3-state Potts model on the honeycomb lattice, with J₁, J₂, J₄ and J₅

The infinite honeycomb lattice consists of the integer points (x, y) with x − y not divisible by 3, with metric R² = x² + xy + y². Each site has one of 3 colours s, and H = Σ J δ(sᵢ, sⱼ), counting each pair once, with couplings labelled by symmetry class.

class | R² | example | pairs per site
1 | 1 | (1,0) to (0,1) | 3/2
2 | 3 | (2,0) to (0,1) | 3
4 | 7 | (−2,0) to (0,1) | 3
5 | 9 | (−2,0) to (1,0) | 3

Bound the ground-state energy per site, E₀, for (J₁, J₂, J₄, J₅) = (−10, 3, −1, 1), (20, 5, 1, −2), (4, 1, 1, 1), (−3, 1, 1, 1), (12, 11, 12, 2) and (5, 4, 5, 2).

With spatial averages P = ⟨δ(sᵢ, sⱼ)⟩, the energy per site is E = (3/2)J₁P₁ + 3J₂P₂ + 3J₄P₄ + 3J₅P₅. An inequality that holds in every state of a small cluster can be averaged over all the cluster's symmetry images. That makes it a linear constraint on these moments in any configuration, periodic or not. Below, a, b, c, … are the values on a cluster's sites, in order, and brackets give the classes of their pairs. Each step adds a constraint that the last optimum violates, and minimizes E again. The steps were picked from a wider search, with the final certificate known.

For (−10, 3, −1, 1), E = −15P₁ + 9P₂ − 3P₄ + 3P₅. Term by term, E ≥ −18 at the moments (P₁, P₂, P₄, P₅) = (1, 0, 1, 0).
On the triangle a (1,0), b (2,0), c (0,1) [ab, ac in class 1; bc in 2], weights −1, 1, 1 give ⟨Σ N²⟩ = 3 − 4P₁ + 2P₂ ≥ 1, or L₁ = 1 − 2P₁ + P₂ ≥ 0. Here N is the total weight of the sites of one colour, and 3 integers with a given sum have the least Σ N² when as equal as possible. It was −1 at the last optimum; now linear programming gives E ≥ −21/2 at (1/2, 0, 1, 0).
On the triangle a (−2,0), b (1,0), c (0,1) [bc in 1; ac in 4; ab in 5], weights 1, 1, −1 give ⟨Σ N²⟩ = 3 − 2P₁ − 2P₄ + 2P₅ ≥ 1, or L₂ = 1 − P₁ − P₄ + P₅ ≥ 0. It was −1/2; now E ≥ −9 at (1/2, 0, 1, 1/2).
On (1,0), (3,1), (0,2) [ac in 2; ab, bc in 4], weights 1, −1, 1 give ⟨Σ N²⟩ = 3 + 2P₂ − 4P₄ ≥ 1, or L₃ = 1 + P₂ − 2P₄ ≥ 0. It was −1, but (1/2, 0, 1/2, 0) still reaches −9.
On the centred triangle a (1,−1), b (1,0), c (2,0), d (0,1) [ab, bc, bd in 1; ac, ad, cd in 2], weights 1, −1, 1, 1 give ⟨Σ N²⟩ = 4 − 6P₁ + 6P₂ ≥ 1+1, or L₄ = 1 − 3P₁ + 3P₂ ≥ 0. It was −1/2; now E ≥ −8 at (2/3, 1/3, 2/3, 1/3).
The certificate is E + 8 = 3L₁ + 3L₂ + 2L₄, in which no term is negative. From above, a search of periodic cells suggests colour 1 where x − y ≡ 1, 2 mod 6; otherwise colour 2 (4-site cell). Per cell 4 of 6, 4 of 12, 8 of 12 and 4 of 12 pairs are alike, which matches the optimum, so E₀ = −8.
Relative to the ordering energy (a uniformly random configuration’s energy minus this one’s), −2 + 8 = 6, the gap went 167%, 42%, 17%, 17%, 0, and dropping one constraint reopens it to 17% (L₁), 17% (L₂) or 17% (L₄). For general couplings the multipliers are (−3J₁ − 6J₂ − 3J₄ − 9J₅)/2 on L₁, 3J₅ on L₂, (−3J₄ − 3J₅)/2 on L₃ and (J₁ + 4J₂ + 2J₄ + 4J₅)/2 on L₄. Varying J₂ alone, the proof holds for 2 ≤ J₂ ≤ 4. Below 2 the structure is beaten by colour 1 everywhere, with moments (1, 1, 1, 1).

For (20, 5, 1, −2), E = 30P₁ + 15P₂ + 3P₄ − 6P₅. With L₁ to L₄, E ≥ −6 at (0, 0, 0, 1).
On the parallelogram a (1,0), b (2,0), c (−1,1), d (0,1) [ab, ad, cd in 1; ac, bd in 2; bc in 4], unit weights give ⟨Σ N²⟩ = 4 + 6P₁ + 4P₂ + 2P₄ ≥ 4+1+1, or L₅ = −1 + 3P₁ + 2P₂ + P₄ ≥ 0. It was −1; now E ≥ −6/5 at (0, 1/5, 3/5, 1).
On the sites of L₂, weights −1, 1, 1 give ⟨Σ N²⟩ = 3 + 2P₁ − 2P₄ − 2P₅ ≥ 1, or L₆ = 1 + P₁ − P₄ − P₅ ≥ 0. It was −3/5; now E ≥ 3/2 at (0, 1/2, 0, 1).
On a (−1,0), b (1,0), c (2,0), d (−1,1), e (0,1), f (0,2), with [ab] for δ(a, b), add these lines, whose means follow the arrows:
  3[bc] + 2([be] + [de] + [ef]) + [ad] → 10P₁
  2[ce] + [bd] + [bf] + [df] → 5P₂
  [af] + [cd] → 2P₄
  −[ac] → −P₅
  [cf] − [ab] → 0, in a further class 3, with R² = 4
Over 3⁶ states the least sum is 2, so L₇ = −2 + 10P₁ + 5P₂ + 2P₄ − P₅ ≥ 0. It was −1/2; now E ≥ 9/4 at (1/4, 0, 1/4, 1).
On a (1,0), b (2,0), c (−1,1), d (0,1), e (2,1), f (0,2), g (1,2) [ab, ad, be, cd, df, eg, fg in 1; ac, ae, af, bd, bg, cf, dg, ef in 2; ag, bf, de in 3; bc, cg in 4; ce in 5], weights 1, 1, 2, 2, −1, 1, 1 give ⟨Σ N²⟩ = 13 + 16P₁ + 16P₂ + 8P₄ − 4P₅ ≥ 9+4+4, or L₈ = −1 + 4P₁ + 4P₂ + 2P₄ − P₅ ≥ 0. It was −1/2; now E ≥ 5/2 at (1/6, 0, 1/2, 2/3).
On a (1,0), b (2,0), c (−1,1), d (0,1), e (2,1), f (0,2), add:
  2[cd] + [ab] + [ad] + [df] → 5P₁
  [ac] + [af] + [bd] + [cf] → 4P₂
  [bc] → P₄
  −[ce] → −P₅
  [bf] − [de] → 0, in class 3
Over 3⁶ states the least sum is 1, so L₉ = −1 + 5P₁ + 4P₂ + P₄ − P₅ ≥ 0. It was −1/3; now E ≥ 8/3 at (1/9, 1/3, 1/9, 1).
The certificate is E − 8/3 = (17/6)L₆ + (7/3)L₇ + (1/3)L₈ + (1/2)L₉. Take colour 1 at (2,0), (0,1); colour 2 at (1,0), (1,2); otherwise colour 3, with periods (3,0), (0,3) (6-site √3×√3 cell). Per cell 1 of 9, 6 of 18, 2 of 18 and 18 of 18 pairs are alike, which matches the optimum, so E₀ = 8/3.
Relative to the ordering energy, 14 − 8/3 = 34/3, the gap went 76%, 34%, 10%, 3.7%, 1.5%, 0, and dropping one constraint reopens it to 15% (L₆), 10% (L₇) or 1.5% (L₉). Dropping just L₈ costs nothing. As P₅ = 1 − L₆ − L₈ + L₉, and P₅ ≤ 1 always, any configuration within ε of E₀ has 1 − 3ε ≤ P₅ ≤ 1.

For (4, 1, 1, 1), E = 6P₁ + 3P₂ + 3P₄ + 3P₅. With L₁ to L₉, E ≥ 3/2 at (0, 1/2, 0, 0).
On a (1,0), b (0,1), c (3,1), d (0,2) [ab, bd in 1; ad in 2; ac, cd in 4; bc in 5], unit weights give ⟨Σ N²⟩ = 4 + 4P₁ + 2P₂ + 4P₄ + 2P₅ ≥ 4+1+1, or L₁₀ = −1 + 2P₁ + P₂ + 2P₄ + P₅ ≥ 0. It was −1/2; now E ≥ 2 at (0, 1/3, 1/3, 0).
The certificate is E − 2 = L₅ + L₁₀ + P₁ + 2P₅. Take colour 1 at (0,−1), (5,0), (0,1), (2,1), (1,3), (1,5); colour 2 at (−1,0), (1,0), (3,1), (5,1), (1,2), (0,5); otherwise colour 3, with periods (3,3), (−3,6) (18-site 3×3 cell). Per cell 0 of 27, 18 of 54, 18 of 54 and 0 of 54 pairs are alike, which matches the optimum, so E₀ = 2.
Relative to the ordering energy, 5 − 2 = 3, the gap went 17%, 0, and dropping one constraint reopens it to 4.2% (L₅) or 17% (L₁₀). For general couplings the multipliers are 2J₂ − J₄ on L₅, 2J₄ − J₂ on L₁₀, (3J₁ − 8J₂ − 2J₄)/2 on P₁ and J₂ − 2J₄ + 3J₅ on P₅. Varying J₅ alone, the proof holds for J₅ ≥ 1/3.

For (−3, 1, 1, 1), E = −(9/2)P₁ + 3P₂ + 3P₄ + 3P₅. With L₁ to L₁₀, E ≥ −2 at (2/3, 1/3, 0, 0).
The certificate is E + 2 = (3/2)L₁ + (1/2)L₄ + 3P₄ + 3P₅. Take colour 1 at (0,−1), (1,−1), (−1,0), (1,0), (−1,1), (0,1); colour 2 at (2,0), (4,0), (2,1), (3,1), (0,5), (1,5); otherwise colour 3, with periods (3,3), (−3,6) (18-site 3×3 cell). Per cell 18 of 27, 18 of 54, 0 of 54 and 0 of 54 pairs are alike, which matches the optimum, so E₀ = −2.
Relative to the ordering energy, 3/2 + 2 = 7/2, dropping one constraint reopens the gap to 14% (L₁) or 7.1% (L₄). The simpler choice of colour 1 where x − y ≡ 1, 8 mod 9; colour 2 for 2, 4; otherwise colour 3 (6-site cell) has moments (1/3, 1/3, 0, 0), so the certificate's nonzero terms are L₁ = 2/3 and L₄ = 1, and it lies (3/2)·(2/3) + (1/2)·1 = 3/2 above the lower bound.

For (12, 11, 12, 2), E = 18P₁ + 33P₂ + 36P₄ + 6P₅. With L₁ to L₁₀, E ≥ 8 at (1/3, 0, 0, 1/3).
On a (0,−1), b (1,0), c (2,0), d (−1,1) [bc in 1; ab, ad, bd in 2; ac, cd in 4], unit weights give ⟨Σ N²⟩ = 4 + 2P₁ + 6P₂ + 4P₄ ≥ 4+1+1, or L₁₁ = −1 + P₁ + 3P₂ + 2P₄ ≥ 0. It was −2/3; now E ≥ 69/5 at (2/5, 1/5, 0, 0).
On the centred triangle a (−1,0), b (2,0), c (0,1), d (−1,3) [ac, bc, cd in 2; ab, ad, bd in 5], unit weights give ⟨Σ N²⟩ = 4 + 6P₂ + 6P₅ ≥ 4+1+1, or L₁₂ = −1 + 3P₂ + 3P₅ ≥ 0. It was −2/5; now E ≥ 14 at (1/3, 2/9, 0, 1/9).
On a cluster of 9 sites, optimized weights (not listed), checked on all 3⁹ states, give L₁₃ = −39 + 44P₁ + 79P₂ + 116P₄ + 19P₅ ≥ 0. It was −14/3; now E ≥ 385/26 at (19/78, 5/26, 7/78, 11/78).
The certificate is E − 385/26 = (63/26)L₁₀ + (72/13)L₁₁ + (5/52)L₁₂ + (9/52)L₁₃. Take colour 1 at (0,1), (2,1); colour 2 at (1,0), (0,2), (1,2); otherwise colour 3, with periods (2,2), (−2,4) (8-site 2×2 cell). Per cell 2 of 12, 4 of 24, 4 of 24 and 4 of 24 pairs are alike, and the moments are (1/6, 1/6, 1/6, 1/6), so 385/26 ≤ E₀ ≤ 31/2. The gap, (9/52)·4 = 9/13, comes from L₁₃ = 4. The search did not close it.
Relative to the ordering energy, 31 − 31/2 = 31/2, the gap went 48%, 11%, 9.7%, 4.5%, and dropping one constraint widens it to 6.3% (L₁₀), 14% (L₁₁), 4.8% (L₁₂) or 9.7% (L₁₃). The simpler choice of colour 1 where x − y ≡ 1, 8 mod 9; colour 2 for 2, 4; otherwise colour 3 (6-site cell) has moments (1/3, 1/3, 0, 0), so the certificate's nonzero terms are L₁₁ = 1/3 and L₁₃ = 2, and it lies (72/13)·(1/3) + (9/52)·2 = 57/26 above the lower bound.

For (5, 4, 5, 2), E = (15/2)P₁ + 12P₂ + 15P₄ + 6P₅. With L₁ to L₁₃, E ≥ 63/10 at (1/3, 3/10, 0, 1/30).
On a (2,−2), b (1,−1), c (4,−1), d (−2,0), e (−1,0), f (1,0), g (0,1), k (3,1), l (0,2), add:
  2[de] + [ab] + [bf] + [fg] + [gl] → 6P₁
  3([be] + [bg] + [eg]) → 9P₂
  3([bd] + [dg]) + [ac] + [ae] + [ag] + [bl] + [cf] + [el] + [fk] + [kl] → 14P₄
  2[df] + [bc] + [gk] → 4P₅
Over 3⁹ states the least sum is 5, so L₁₄ = −5 + 6P₁ + 9P₂ + 14P₄ + 4P₅ ≥ 0. It was −1/6; now E ≥ 253/40 at (1/4, 1/5, 1/12, 2/15).
The certificate is E − 253/40 = (11/8)L₁₀ + (63/80)L₁₂ + (7/80)L₁₃ + (3/20)L₁₄. Take colour 1 where x − y ≡ 1, 8 mod 9; colour 2 for 2, 4; otherwise colour 3 (6-site cell). Per cell 3 of 9, 6 of 18, 0 of 18 and 0 of 18 pairs are alike, and the moments are (1/3, 1/3, 0, 0), so 253/40 ≤ E₀ ≤ 13/2. The gap, (7/80)·2 = 7/40, comes from L₁₃ = 2. The search did not close it.
Relative to the ordering energy, 27/2 − 13/2 = 7, the gap went 2.9%, 2.5%, and dropping one constraint widens it to 4.0% (L₁₀), 7.1% (L₁₂), 2.6% (L₁₃) or 2.9% (L₁₄). The simpler choice of colour 1 where x − y ≡ 1 mod 3; otherwise colour 2 (2-site cell) has moments (0, 1, 0, 1), so the certificate's nonzero terms are L₁₀ = 1, L₁₂ = 5, L₁₃ = 59 and L₁₄ = 8, and it lies (11/8)·1 + (63/80)·5 + (7/80)·59 + (3/20)·8 = 467/40 above the lower bound.

The searches whose results were kept took 1 s.